Bounds on the charge gap of a C₁₂H₁₂ non-Kekulé diradical with one square in the Hubbard model

The molecule is C₁₂H₁₂, with the SMILES [CH2]C(=C)C(C([CH2])=C)=C1C=CC1=C. Its 12 carbons, numbered in that order, have one π orbital each, and the 12 bonds are 1–2–3, 4–5–6, 8–9–10–11–12, 2–4, 4–8, 5–7 and 8–11. The Hamiltonian is H = −t Σ hᵢⱼ + U Σ nᵢ↑nᵢ↓, where hᵢⱼ = Σσ (c†ᵢσ cⱼσ + h.c.) hops along a bond. Here t = 1 and U = 2, so energies are in units of t.

E(N) is the lowest energy of this finite lattice model with N π electrons and any spin. We bound Δ = E(13) + E(11) − 2E(12), the model's ionization energy less its electron affinity.

Bounds are rounded outwards (lower ones down, upper ones up). Differences and percentages come from the printed numbers.

The Hückel levels are ±2.3964, ±1.8895, ±1.4142, ±0.6979, ±0.4475 and 0 (twice), so 12 free electrons leave an open shell, with two in the two orbitals at 0. The graph is bipartite, so particle–hole symmetry gives E(13) = E(11) + 2.

energy | N = 11 | N = 12 | N = 13 | second difference
free electrons | −13.6910 | −13.6910 | −13.6910 | 0.0000
least interaction energy | 0 | 0 | 2 | 2
best determinant found (upper bounds) | −9.052 | −8.514 | −7.052 | 0.924
Lanczos vector (upper bounds) | −9.668 | −9.177 | −7.668 | 1.018

The Lanczos vectors have spins 1/2, 1 and 1/2. To prove Δ > 0, lower bounds on E(11) and E(13) must add up to more than 2×(−9.177) = −18.354. For each N we minimize ⟨H⟩ over moments for which ⟨A†B⟩ is a positive semidefinite matrix and ⟨A†(Σnᵢ − N)⟩ = 0, averaging over the eight permutations of the atoms that preserve H, and verify the dual solution in interval arithmetic. For N = 11 and 13 every multiplet has a member with total Sᶻ = ½, so that is fixed too. Rung 0 draws A and B from 1, cᵢσ, nᵢ, nᵢ↑nᵢ↓, cᵢ↑cᵢ↓ and the spins Sᵢ, and each later rung adds a family, all together with adjoints, spin-rotated images and i ↔ j.

rung | added | most moments | seconds | E(11) ≥ | E(12) ≥ | E(13) ≥ | Δ ≥ | Δ ≤
0 | – | 431 | 1.2 | −13.691 | −13.691 | −11.691 | −7.028 | 10.046
1 | nᵢ↓cᵢ↑ on the 12 atoms | 617 | 1.3 | −10.566 | −9.865 | −8.566 | −0.778 | 2.394
2 | Sᶻᵢcⱼ↑ + S⁻ᵢcⱼ↓ on the 12 bonds | 1303 | 6.4 | −10.123 | −9.453 | −8.123 | 0.108 | 1.570
3 | Sᶻᵢcₖ↑ + S⁻ᵢcₖ↓ on the 15 pairs i, k two bonds apart | 2656 | 32 | −9.945 | −9.283 | −7.945 | 0.464 | 1.230
4 | c†ⱼ↓cᵢ↑cᵢ↓ on the 12 bonds | 4022 | 76 | −9.920 | −9.278 | −7.920 | 0.514 | 1.220

Rung 2 is the first to prove Δ > 0. By the last, 12 electrons are favoured over both 11 and 13 for every chemical potential between −9.177 + 9.920 = 0.743 and −7.920 + 9.177 = 1.257. The last brackets on the three energies are 0.252, 0.101 and 0.252 wide, which makes that on Δ 0.706 wide, or 69% of the trial states' |Δ|.

Rung 3 gives these bounds when it is told less about the sector.

rung 3 with | E(11) ≥ | E(12) ≥ | E(13) ≥ | Δ ≥ | Δ ≤
no condition on Sᶻ | −9.949 | −9.283 | −7.949 | 0.456 | 1.230
only ⟨Σnᵢ⟩ = N | −9.949 | −9.283 | −7.949 | 0.456 | 1.230

These are some of the last rung's uncertified moments, with the symmetry-averaged trial states' in brackets.

moment | N = 11 | N = 12 | N = 13
⟨n₁⟩ | 0.886 (0.814) | 1.000 (1.000) | 1.114 (1.186)
⟨n₂⟩ | 0.924 (0.926) | 1.000 (1.000) | 1.076 (1.074)
⟨n₄⟩ | 0.918 (0.990) | 1.000 (1.000) | 1.082 (1.010)
⟨n₈⟩ | 0.894 (0.949) | 1.000 (1.000) | 1.106 (1.051)
⟨n₉⟩ | 0.940 (0.991) | 1.000 (1.000) | 1.060 (1.009)
⟨n₁₀⟩ | 0.902 (0.967) | 1.000 (1.000) | 1.098 (1.033)
⟨n₁₁⟩ | 0.980 (0.998) | 1.000 (1.000) | 1.020 (1.002)
Σ⟨nᵢ↑nᵢ↓⟩ | 1.349 (1.551) | 1.724 (1.788) | 2.349 (2.551)

For other values of U rung 2 gives:

U | E(11) | E(12) | E(13) | Δ ≥ | trial Δ | Δ ≤
1 | [−11.614, −11.440] | [−11.314, −11.192] | [−10.614, −10.440] | 0.156 | 0.504 | 0.748
4 | [−8.194, −7.450] | [−6.875, −6.379] | [−4.194, −3.450] | 0.370 | 1.858 | 2.850
8 | [−6.271, −5.326] | [−4.236, −3.706] | [1.729, 2.674] | 2.870 | 4.760 | 5.820
16 | [−4.867, −3.898] | [−2.297, −1.948] | [11.133, 12.102] | 10.162 | 12.100 | 12.798